Density-matrix bounds for the H₄⁻ ring as it expands, (5e, 4o)

The 4 protons lie in order on a regular polygon with the side r = 0.8, 1, 1.3, 1.6, 2, 2.5 and 3 Å. At each point H is the Coulomb Hamiltonian of 5 electrons in the 4 natural orbitals of a ²B₁u CASSCF/cc-pVDZ solution. This finite model is defined by its integrals in double precision, and its lower bounds say nothing about the continuum.

Orbitals at 1 Å (D2h labels; main atomic weights):
1 (ag): σ; H2/H4 1s 50%, H1/H3 1s 49%
2 (b₂u): nonbonding; H1/H3 1s 91%
3 (b₁u): nonbonding; H2/H4 1s 95%
4 (ag): σ*; H1/H3 1s 48%, H2/H4 1s 45%

E(r) is H's lowest doublet eigenvalue, in millihartree (mEh) from −1.952 hartree. The correlation energy will mean its depth below Φ, the high-spin determinant of these orbitals with most weight in that state. How do the lower bounds hold up along this path, and what do they prove about its shape?

Energy bounds are rounded outwards (lower ones down, upper ones up). The gaps and percentages that follow come from the printed numbers, and are rounded up where marked ≤.

⟨H⟩ is linear in the one- and two-electron density matrices (the moments), so its minimum under conditions that every state obeys is a lower bound, here certified in interval arithmetic. The minimizing moments are called the optimum. With annihilators a, occupations n = a†a and their total N, ⟨B†B⟩ ≥ 0 for any linear combination B of monomials aa (D), a†a† (Q) or a†a (G). For aaa (T1) or a†aa (T2), the three-electron terms cancel in ⟨B†B + BB†⟩ ≥ 0. With S_z = S = 1/2, the sum rules are ⟨X(N↑ − 3)⟩ = ⟨X(N↓ − 2)⟩ = ⟨XS₊⟩ = 0 for X = 1 or a†a.

Full CI gives the trial state Ψ (²B₁u), which is numerically exact, so the gaps below are the lower bounds' own slack.
r | natural occupations | weight of Φ | correlation energy | E ≤
0.8 Å | 1.99 1.99 1.00 0.02 | 0.99 | 13.8 | 126.069
1 Å | 1.99 1.99 1.00 0.03 | 0.98 | 20.9 | −20.583
1.3 Å | 1.97 1.97 1.00 0.06 | 0.95 | 35.4 | −75.223
1.6 Å | 1.94 1.93 1.00 0.13 | 0.91 | 54.5 | −65.683
2 Å | 1.89 1.84 1.00 0.27 | 0.82 | 87.1 | −35.545
2.5 Å | 1.85 1.68 1.00 0.47 | 0.71 | 130 | −7.386
3 Å | 1.91 1.40 1.00 0.69 | 0.62 | 175 | 9.414

Lower bounds, with each gap as a share of the correlation energy:
r | DQ | DQG | DQG+T1 | DQG+T1+T2
0.8 Å | 119.27 (49%) | 126.056 (0.094%) | 126.068 (≤ 0.0073%) | 126.068 (≤ 0.0073%)
1 Å | −32.72 (58%) | −20.674 (0.44%) | −20.584 (≤ 0.0048%) | −20.584 (≤ 0.0048%)
1.3 Å | −97.0 (62%) | −75.714 (1.4%) | −75.224 (≤ 0.0029%) | −75.224 (≤ 0.0029%)
1.6 Å | −102.9 (68%) | −67.297 (3.0%) | −65.684 (≤ 0.0019%) | −65.684 (≤ 0.0019%)
2 Å | −105.3 (80%) | −39.52 (4.6%) | −35.546 (≤ 0.0012%) | −35.546 (≤ 0.0012%)
2.5 Å | −91.5 (65%) | −13.23 (4.5%) | −7.387 (≤ 0.00077%) | −7.387 (≤ 0.00077%)
3 Å | −73.2 (47%) | 4.58 (2.8%) | 9.413 (≤ 0.00058%) | 9.413 (≤ 0.00058%)
mean seconds | 0.02 | 0.03 | 0.04 | 0.08

Next is the DQG optimum, uncertified. An eigenvalue is the least value of a condition's mean square over B with coefficients of norm 1 (– if above −10⁻⁵).
r | DQG gap | largest difference from Ψ's occupations | T1 eigenvalue | T2 eigenvalue | gap closed by T1
0.8 Å | 0.013 | 0.0019 | −0.00009 | −0.00011 | 92%
1 Å | 0.091 | 0.017 | −0.0012 | −0.0017 | 99%
1.3 Å | 0.491 | 0.039 | −0.0047 | −0.0072 | 99.8%
1.6 Å | 1.614 | 0.068 | −0.013 | −0.019 | 99.9%
2 Å | 3.975 | 0.095 | −0.028 | −0.037 | 99.97%
2.5 Å | 5.844 | 0.10 | −0.043 | −0.047 | 99.98%
3 Å | 4.834 | 0.13 | −0.051 | −0.060 | 99.98%

At 1 Å, Ψ has the leading weights |2210⟩ 0.980, |1211⟩ 0.011, |2012⟩ 0.0073 (digits are occupations of that point's natural orbitals, in order). The DQG optimum violates T1, for example on orbitals 1 [σ], 2 [nonbonding] and 4 [σ*]. Take B₁ = a₂↓a₁↓a₁↑ and B₂ = a₄↓a₂↓a₁↑ (braces are anticommutators).
rounded mean of | Ψ | DQG
{B₁†, B₁} = n₁↑n₁↓n₂↓ + (1−n₁↑)(1−n₁↓)(1−n₂↓) = 1 − n₁↑ − n₁↓ − n₂↓ + n₁↑n₁↓ + n₁↑n₂↓ + n₁↓n₂↓ | 0.9802 | 0.9647
{B₂†, B₂} = n₁↑n₂↓n₄↓ + (1−n₁↑)(1−n₂↓)(1−n₄↓) | 0.0019 | 0.0012
{B₁†, B₂} = −[n₁↑n₂↓ − (1−n₁↑)(1−n₂↓)]a†₁↓a₄↓ = (1 − n₁↑ − n₂↓)a†₁↓a₄↓ | 0.0432 | 0.0447
For B = B₁ − 16B₂, the last column gives ⟨B†B + BB†⟩ = 0.9647 + 256×0.0012 − 32×0.0447 = −0.1585, against 0.0842 in Ψ. Alone, this 2×2 block gives E ≥ −20.627, closing 52% of the gap.

At 2.5 Å, where the DQG gap is largest in mEh, Ψ has the leading weights |2210⟩ 0.715, |2012⟩ 0.158, |1211⟩ 0.10. The DQG optimum violates T1, for example on orbitals 1 [σ], 2, 3 [nonbonding] and 4 [σ*]. Take B₁ = a₃↑a₂↓a₁↓ and B₂ = a₄↑a₃↓a₂↓.
rounded mean of | Ψ | DQG
{B₁†, B₁} = n₁↓n₂↓n₃↑ + (1−n₁↓)(1−n₂↓)(1−n₃↑) = 1 − n₁↓ − n₂↓ − n₃↑ + n₁↓n₂↓ + n₁↓n₃↑ + n₂↓n₃↑ | 0.732 | 0.632
{B₂†, B₂} = n₂↓n₃↓n₄↑ + (1−n₂↓)(1−n₃↓)(1−n₄↑) | 0.067 | 0.055
{B₁†, B₂} = −[n₂↓ + (1−n₂↓)]a†₁↓a†₃↑a₄↑a₃↓ = −a†₁↓a†₃↑a₄↑a₃↓ | 0.218 | 0.220
In the last column the cross term's size exceeds the Cauchy–Schwarz limit √(0.632×0.055) = 0.186. For B = B₁ − 3B₂, ⟨B†B + BB†⟩ = 0.632 + 9×0.055 − 6×0.220 = −0.193, against 0.027 in Ψ. Alone, this 2×2 block gives E ≥ −12.80, closing 7.4% of the gap.

One point's lower bound and another's upper bound enclose E(3 Å) − E(1.3 Å), which the trial energies put at 84.637.
conditions | at least | at most | width over that
DQG | 4.58 − (−75.223) = 79.803 | 9.414 − (−75.714) = 85.128 | 6.3%
DQG+T1 | 9.413 − (−75.223) = 84.636 | 9.414 − (−75.224) = 84.638 | 0.0024%
DQG+T1+T2 | 9.413 − (−75.223) = 84.636 | 9.414 − (−75.224) = 84.638 | 0.0024%
DQG proves that 1.3 Å is the lowest of these points in this orbital space, whereas DQ cannot rule out 1.6 Å, 2 Å or 2.5 Å.